Three qubits on a chain with ZZ coupling, and one mode with anisotropic coupling

With Pauli matrices X, Y, Z and an untruncated oscillator a, in units of a's quantum,
H = 0.5(Z₁ + Z₂ + Z₃) + 0.25(Z₁Z₂ + Z₂Z₃) + a†a + [(0.3(X₁ + X₃) + 0.15i(Y₁ + Y₃) − 0.6X₂ − 0.3iY₂)a† + h.c.].
Bound the ground energy E from below, by sums of squares and by constraints on the ground state's moments.

Bounds are rounded outwards (lower ones down, upper ones up). Gaps and percentages come from the printed numbers, unless stated otherwise.

H is real and commutes with Z₁Z₂Z₃(−1)^(a†a) and the relabelling (3 → 1, 1 → 3). A Ritz state with up to 12 quanta gives E ≤ −2.0195525, which is S ≈ 1.02 below the uncoupled level at −1.000. Dropping the square A†A with A = 0.3(X₁ + X₃) + 0.15i(Y₁ + Y₃) − 0.6X₂ − 0.3iY₂ + a leaves −0.675 + 0.59(Z₁ + Z₃) + 0.86Z₂ + 0.36(X₁X₂ + X₂X₃) + 0.09(Y₁Y₂ + Y₂Y₃) + 0.25(Z₁Z₂ + Z₂Z₃) − 0.18X₁X₃ − 0.045Y₁Y₃, so E ≥ −2.3240, a gap of 0.30 S.

Any other squares A†A may be dropped too, if what remains acts on the qubits alone. Letting A combine a, a† and qubit operators of the same symmetry gives −2.0623, closing 86% of that gap. Further terms in A, the best pair first, with the runners-up in brackets:
Z₂a and Z₂a†: −2.0367, 94% closed (in their place, the pair with X₁X₃a would reach about −2.0384 and that with Z₁Z₃a −2.0403).
X₁X₃a and X₁X₃a†: −2.0240, 99% closed (in their place, the pair with X₁Z₂X₃a would reach about −2.0240 and that with Y₁Y₃a −2.0326).
Y₁Z₂Y₃a and Y₁Z₂Y₃a†: −2.0231, 99% closed (in their place, the pair with Z₁Z₂Z₃a would reach about −2.0231 and that with Y₁Y₃a −2.0231).
(i(Y₁X₂a + X₂Y₃a)) and (i(Y₁X₂a† + X₂Y₃a†)): −2.0213, 99% closed (in their place, the pair with (X₁X₂Z₃a + Z₁X₂X₃a) would reach about −2.0214 and that with (Y₁Y₂a + Y₂Y₃a) −2.0215).
(X₁X₂a + X₂X₃a) and (X₁X₂a† + X₂X₃a†): −2.01992, 99.9% closed (in their place, the pair with (i(X₁Y₂a + Y₂X₃a)) would reach about −2.01998 and that with (Y₁Y₂Z₃a + Z₁Y₂Y₃a) −2.02017).

Pruned and rounded, such a certificate is H = R + Σ Qᵢⱼvᵢ†vⱼ, with Q positive semidefinite and given by its lower triangle:
v = (i(Y₁ + Y₃), X₂, iY₂, X₁Z₂ + Z₂X₃, i(Y₁Z₂ + Z₂Y₃), i(Z₁Y₂ + Y₂Z₃), a, a†, Z₂a, Z₂a†),
Q = [0.015; −0.04, 0.234; 0.084, −0.244, 0.548; −0.023, −0.012, −0.161, 0.109; 0.03, −0.115, 0.203, −0.039, 0.112; 0.027, −0.136, 0.179, −0.012, 0.103, 0.107; 0.017, −0.09, 0.098, 0.002, 0.037, 0.046, 0.039; 0.013, −0.069, 0.083, −0.002, 0.042, 0.046, 0.025, 0.024; −0.03, −0.177, −0.212, 0.259, 0.037, 0.106, 0.047, 0.049, 0.819; −0.035, 0.138, −0.229, 0.041, −0.109, −0.106, −0.049, −0.047, −0.025, 0.118].
Expanding reproduces H's terms with oscillators, for example:
X₁a: 0.259 + 0.041 = 0.3
iY₁a: −0.017 + 0.013 − 0.037 − 0.109 = −0.15
X₂a: −0.09 − 0.069 − 0.212 − 0.229 = −0.6
iY₂a: 0.177 + 0.138 − 0.098 + 0.083 = 0.3
a†a: 0.039 + 0.024 + 0.819 + 0.118 = 1
X₁Z₂a: 0.002 − 0.002 = 0
iY₁Z₂a: 0.03 − 0.035 − 0.037 + 0.042 = 0
Z₁X₂a: 0.106 − 0.106 = 0
iZ₁Y₂a: −0.046 + 0.046 = 0
a²: 0.025 − 0.025 = 0
What remains is R = −1.61 + 0.064(Z₁ + Z₃) − 0.014Z₂ + 0.116(X₁X₂ + X₂X₃) + 0.062(Y₁Y₂ + Y₂Y₃) − 0.068(Z₁Z₂ + Z₂Z₃) − 0.218X₁X₃ − 0.254Y₁Y₃ − 0.214Z₁Z₃ + 0.024(X₁X₂Z₃ + Z₁X₂X₃) − 0.054(Y₁Y₂Z₃ + Z₁Y₂Y₃) − 0.12Y₁Z₂Y₃, whose lowest eigenvalue gives E ≥ −2.088. This short version closes 78% of the first gap.

Allowing every A that is linear in the oscillator is the same as minimizing ⟨H⟩ over moments of degree 2 with all ⟨A†A⟩ ≥ 0, and gives −2.01992. An eigenstate also has ⟨[H, O]⟩ = 0, which that optimum violates. Of the most violated cases, these four gain most, with shares from unrounded bounds:
[H, X₁Z₂a] = −0.3Z₂ + 0.3X₁X₂ + 0.6iX₁Y₂ + 0.15Z₁Z₂ − 0.3X₁Z₂X₃ − 0.15iX₁Z₂Y₃ + 0.5iY₁a − X₁Z₂a + iY₁Z₂a − 0.6(X₁X₂a² − X₁X₂a†a) + 1.2i(X₁Y₂a² + X₁Y₂a†a) − 0.3(Z₁Z₂a² − Z₁Z₂a†a) has the mean 0.0062. Imposed alone, it closes 3.2% of what is left.
[H, Y₁X₂Y₃a] = −0.15i(Y₁X₂ + X₂Y₃) + 0.6Y₁Y₃ + 0.3i(Y₁X₂Z₃ + Z₁X₂Y₃) − 0.3Y₁Z₂Y₃ − i(X₁X₂Y₃a + Y₁X₂X₃a − Y₁Y₂Y₃a) − Y₁X₂Y₃a + 0.6i(Y₁X₂Z₃a² + Y₁X₂Z₃a†a + Z₁X₂Y₃a² + Z₁X₂Y₃a†a) + 0.6(Y₁Z₂Y₃a² − Y₁Z₂Y₃a†a) has the mean −0.0070. Imposed alone, it closes 3.0% of what is left.
[H, Z₁X₂Z₃a] = 0.6Z₁Z₃ − 0.15(X₁X₂Z₃ + Z₁X₂X₃) − 0.3i(Y₁X₂Z₃ + Z₁X₂Y₃) − 0.3Z₁Z₂Z₃ + 0.5i(Z₁Y₂a + Y₂Z₃a) − Z₁X₂Z₃a + iZ₁Y₂Z₃a + 0.3(X₁X₂Z₃a² − X₁X₂Z₃a†a + Z₁X₂X₃a² − Z₁X₂X₃a†a) − 0.6i(Y₁X₂Z₃a² + Y₁X₂Z₃a†a + Z₁X₂Y₃a² + Z₁X₂Y₃a†a) + 0.6(Z₁Z₂Z₃a² − Z₁Z₂Z₃a†a) has the mean 0.0051. Imposed alone, it closes 1.7% of what is left.
[H, X₁Z₃a] = −0.3Z₃ − 0.15(X₁X₃ − Z₁Z₃) − 0.3iX₁Y₃ + 0.6X₁X₂Z₃ + 0.3iX₁Y₂Z₃ − X₁Z₃a + iY₁Z₃a + 0.5iY₁Z₂Z₃a + 0.3(X₁X₃a² − X₁X₃a†a − Z₁Z₃a² + Z₁Z₃a†a) − 0.6i(X₁Y₃a² + X₁Y₃a†a) has the mean 0.0032. Imposed alone, it closes 1.3% of what is left.
A ground state has ⟨O†[H, O]⟩ ≥ 0 as well, since O cannot lower its energy. One case limits the fourth moment:
O = a²: ⟨0.6(X₁a†²a + X₃a†²a) + 0.3i(Y₁a†²a + Y₃a†²a) − 1.2X₂a†²a − 0.6iY₂a†²a + 2a†²a²⟩ ≤ 0.

In the table O runs over the products whose commutator fits the degree, and ⟨Oᵢ†[H, Oⱼ]⟩ is a positive matrix. A row keeps the bound from a subset of its constraints if that came out higher.
constraints | moments | lower bound | gap/S | time
degree 2: squares | 67 | −2.01992 | 3.6e-4 | 20 ms
and [H, O] | 67 | −2.019568 | 1.5e-5 | 30 ms
and O†[H, O] | 67 | −2.019568* | 1.5e-5 | 0.1 s
degree 4: squares alone | 161 | −2.01992 | 3.6e-4 | 0.2 s
and O†[H, O] for O = a² | 161 | −2.019647 | 9.3e-5 | 0.1 s
and [H, O] | 161 | −2.0195558 | 3.2e-6 | 0.1 s
and O†[H, O] | 161 | −2.0195558* | 3.2e-6 | 3 s
*Proved, but the solver was too inaccurate to tell whether these constraints give more.
Squares of degree 4 alone gain nothing, as their quartic terms cannot cancel. The solver's residuals are bounded with the ground state's ‖aᵏψ‖ ≤ 1.8ᵏ, which follows from taking those powers for O. Maximizing ⟨H⟩ under the last row's constraints gives E ≤ −2.0184 with no trial state.

With ⟨H⟩ held below the Ritz bound, the sixth row encloses these moments of the equal mixture of ground states:
moment | first row's optimum (uncertified) | proved
⟨Z₁⟩ | −0.676 | [−0.6768, −0.6767]
⟨Z₂⟩ | −0.347 | [−0.3474, −0.3472]
⟨Z₁Z₂⟩ | 0.225 | [0.2251, 0.2252]
⟨X₁a⟩ | −0.711 | [−0.7087, −0.7085]
⟨iY₁a⟩ | 0.201 | [0.2009, 0.2010]
⟨X₂a⟩ | 0.855 | [0.8531, 0.8533]
⟨iY₂a⟩ | −0.254 | [−0.2539, −0.2537]
⟨a²⟩ | 0.803 | [0.8005, 0.8008]
⟨a†a⟩ | 0.870 | [0.8651, 0.8655]